Three to six bosons with gravity and Yukawa repulsion: energy bounds

N bosons move in the three-dimensional continuum at zero total momentum, with H = Σpᵢ²/2m + Σv(rᵢⱼ) and
v(r) = −1/r + 3 exp(−0.5r)/r.
Units are ħ = m = 1. Bound the ground-state energy E for N = 3 to 6, and decide which clusters are stable.

Bounds and ranges are rounded outwards (lower ends down, upper ends up), with pair levels rounded down, and ⟨h⟩ and its terms up. Percentages come from the printed numbers, and those after ≤ are rounded up.

Pair bounds. E is at least the number of pairs times the lowest level of h = −a∇² + v. Dropping each pair's overall motion gives a = 1/(N − 1); the Hall–Post identity Σ(pᵢ − pⱼ)² = NΣpᵢ² − (Σpᵢ)² drops nothing and gives a = 2/N. From above, exp(−Σrᵢⱼ²/2Ns) gives each pair ⟨h⟩ = 3a/4s + ⟨v⟩. Percentages are gaps to the best upper bound, relative to its size.

N = 3. With a = 0.5, E ≥ 3 × (−0.09836) = −0.29508 (8.7%); with a ≈ 0.6667, E ≥ 3 × (−0.09179) = −0.27537 (1.5%, 0.02 s). At s = 29.5, E ≤ 3 × (0.01695 − 0.10246) = −0.25653; a function of Σrᵢⱼ² reaches −0.25981.

N = 4. With a ≈ 0.3333, E ≥ 6 × (−0.1067) = −0.6402 (12%); with a = 0.5, E ≥ 6 × (−0.0984) = −0.5904 (2.9%, 0.02 s). At s = 26.8, E ≤ 6 × (0.01400 − 0.10395) = −0.53970; a function of Σrᵢⱼ² reaches −0.54427.

N = 5. With a = 0.25, E ≥ 10 × (−0.1120) = −1.1200 (13%); with a = 0.4, E ≥ 10 × (−0.1031) = −1.0310 (4.1%, 0.02 s). At s = 25.3, E ≤ 10 × (0.01186 − 0.10470) = −0.92840; a function of Σrᵢⱼ² reaches −0.93497.

N = 6. With a = 0.2, E ≥ 15 × (−0.1158) = −1.7370 (14%); with a ≈ 0.3333, E ≥ 15 × (−0.1067) = −1.6005 (5.3%, 0.02 s). At s = 24.2, E ≤ 15 × (0.01034 − 0.10519) = −1.42275; a function of Σrᵢⱼ² reaches −1.43208.

Upper bounds from sums of K Gaussians exp(−Σcᵢⱼrᵢⱼ²), symmetrized as needed:
system | K | E ≤ | gap to the best lower bound | time
N = 3 | 1 | −0.2565 | 7.0% | 0.02 s
N = 3 | 4 | −0.2709 | 1.6% | 0.2 s
N = 3 | 12 | −0.2714 | 1.5% | 0.7 s
N = 3 | 32 | −0.2714 | 1.5% | 2.8 s
N = 4 | 1 | −0.5397 | 8.8% | 0.02 s
N = 4 | 4 | −0.5716 | 3.3% | 0.6 s
N = 4 | 10 | −0.5738 | 2.9% | 1.5 s
N = 4 | 24 | −0.5739 | 2.9% | 12 s
N = 5 | 1 | −0.9284 | 10% | 0.05 s
N = 5 | 2 | −0.9820 | 4.9% | 0.7 s
N = 5 | 6 | −0.9897 | 4.2% | 5.8 s
N = 5 | 14 | −0.9905 | 4.1% | 37 s
N = 6 | 1 | −1.422 | 12% | 0.2 s
N = 6 | 2 | −1.504 | 6.3% | 7.6 s
N = 6 | 4 | −1.516 | 5.6% | 28 s
N = 6 | 7 | −1.520 | 5.3% | 105 s
Temple's inequality is not used, as it needs ⟨H²⟩, which for this potential and these states was not available in closed form.

Uncertified moments, in h's lowest level / in the last trial state:
N | ⟨T⟩ | rms r | R: probability of r < R
3 | 0.07116 / 0.06810 | 8.563 / 8.716 | 4.3: 0.100 / 0.102; 7.5: 0.492 / 0.471; 14: 0.956 / 0.951
4 | 0.1314 / 0.1203 | 7.903 / 8.217 | 4.1: 0.096 / 0.101; 7: 0.490 / 0.451; 12: 0.937 / 0.916
5 | 0.2044 / 0.1800 | 7.479 / 7.927 | 4: 0.094 / 0.102; 6.7: 0.492 / 0.438; 12: 0.960 / 0.935
6 | 0.2888 / 0.2446 | 7.178 / 7.748 | 4: 0.100 / 0.109; 6.5: 0.496 / 0.429; 11: 0.949 / 0.903
Dividing ⟨h⟩'s excess by h's even-parity gap bounds the chance that a pair is outside that level: (−0.090466 + 0.09179)/0.04957 ≤ 2.7% for N = 3, (−0.09565 + 0.0984)/0.0493 ≤ 5.6% for N = 4, (−0.09905 + 0.1031)/0.0457 ≤ 8.9% for N = 5 and (−0.10133 + 0.1067)/0.0424 ≤ 13% for N = 6.

Results. Two particles have energy in [−0.081687, −0.081686]. For N = 3, −0.27537 ≤ E ≤ −0.2714: it is 0.1897 to 0.1937 below its lowest break-up threshold. For N = 4, −0.5904 ≤ E ≤ −0.5739: it is 0.298 to 0.319 below its lowest break-up threshold. For N = 5, −1.0310 ≤ E ≤ −0.9905: it is 0.400 to 0.458 below its lowest break-up threshold. For N = 6, −1.6005 ≤ E ≤ −1.520: it is 0.48 to 0.61 below its lowest break-up threshold.